The mixture A₆B₄ in a one-dimensional trap, with contact forces

Six bosons A of mass 6 and four bosons B of mass 1 move in ℝ, each with p²/2m + ½mx² (ħ = ω = 1). A pair at distance r has V = 0.5δ(r) for AA, V = −0.5δ(r) for AB and V = 0.25δ(r) for BB. E is the ground-state energy.

Bounds, including those on the pairs' levels, are rounded outwards (lower ones down, upper ones up). The gap and percentages come from the printed numbers.

The total mass is 36 + 4 = 40. Post's identity makes H − 1/2 a sum of pair terms ½wp² + ½kr² + V, with k = mm′/40 and w = (m + m′)²/(40mm′). For gδ(r) the lowest level is η√(wk), where 2Γ(¾ − η/2)/Γ(¼ − η/2) = −γ and γ = g/(w³k)^¼.
pair | number | k | w | √(wk) | γ | η | level ≥
AA | 15 | 9/10 | 1/10 | 0.3000 | 2.887 | 1.1795 | 0.3538
AB | 24 | 3/20 | 49/240 | 0.1750 | −2.6452 | −3.4639 | −0.6062
BB | 6 | 1/40 | 1/10 | 0.05000 | 3.536 | 1.2268 | 0.0613
So E ≥ 0.5 + 15 × 0.3538 − 24 × 0.6062 + 6 × 0.0613 = −8.3740.

The internal kinetic energy of A₆ and B₄ can be reshared, since any normalized mix of pᵢ − P/N, pⱼ − P′/N′ and two species' relative momentum is conjugate to r, with P and P′ their total momenta. A share s from N bosons of total mass M gives like pairs w = 4s/M, and n unlike pairs √w = Σ√(s(N − 1)²/Mn) + √((M + M′)²/40MM′n). A gives 0.373 (was 9/10) to AA and 0.627 (was 1/10) to AB; B gives 0.988 (was 9/10) to AB and 0.012 (was 1/10) to BB (40 ms to optimize).
pair | w, rounded down | √(wk) | γ | η | level ≥
AA | 0.373 × 1/9 ≥ 0.041444 | 0.19313 | 5.5887 | 1.31522 | 0.2540
AB | [√(0.627 × 25/864) + √(0.988 × 3/32) + √(5/432)]² ≥ 0.29879 | 0.2117 | −1.98803 | −1.9179 | −0.4061
BB | 0.012 × 1 ≥ 0.012000 | 0.01732 | 17.34 | 1.4364 | 0.0248
Now E ≥ 0.5 + 15 × 0.2540 − 24 × 0.4061 + 6 × 0.0248 = −5.2876.

From above take exp(−½Σar²), with a = 0.32 for AA, 0.44 for AB and −0.034 for BB. A pair has ⟨r²⟩ = (1/2)R and ⟨δ⟩ = 1/√(πR), where R is its resistance in a network of conductances a. Modes within A have stiffness 6 × 0.32 + 4 × 0.44 = 3.68 and within B have stiffness 6 × 0.44 − 4 × 0.034 = 2.504. Energies are rounded up.
pair | R | (1/4)a(1/m + 1/m′) | (1/4)kR | ⟨V⟩ | all such pairs
AA | 2/3.68 ≈ 0.5435 | 0.0267 | 0.1223 | 0.3827 | 7.9755
AB | (5/6)/3.68 + (3/4)/2.504 + 1/10.56 ≈ 0.6207 | 0.1284 | 0.0233 | −0.3580 | −4.9512
BB | 2/2.504 ≈ 0.7987 | −0.0170 | 0.0050 | 0.1579 | 0.8754
With the centre of mass, E ≤ 4.3997.

So −5.2876 ≤ E ≤ 4.3997. The gap 9.6873 is 63% of the trial state's Σ|⟨V⟩| = 15.3, and resharing closed 24% of Post's. Gaussians of the unrounded widths overshoot the reshared levels by totals of 4.0510 for AA, 4.6020 for AB and 0.8511 for BB, leaving 0.1832 for the trial state's extra kinetic energy and rounding. Attraction wins, as E is below the free 5.

Changing only AB gives:
V for AB | A's share to AB | Post | reshared | upper
0.5δ(r) | 0.09 | 11.037 | 11.037 | 15.999
−0.25δ(r) | 0.289 | 2.966 | 3.251 | 8.243
−δ(r) | 0.918 | −52.566 | −33.504 | −6.836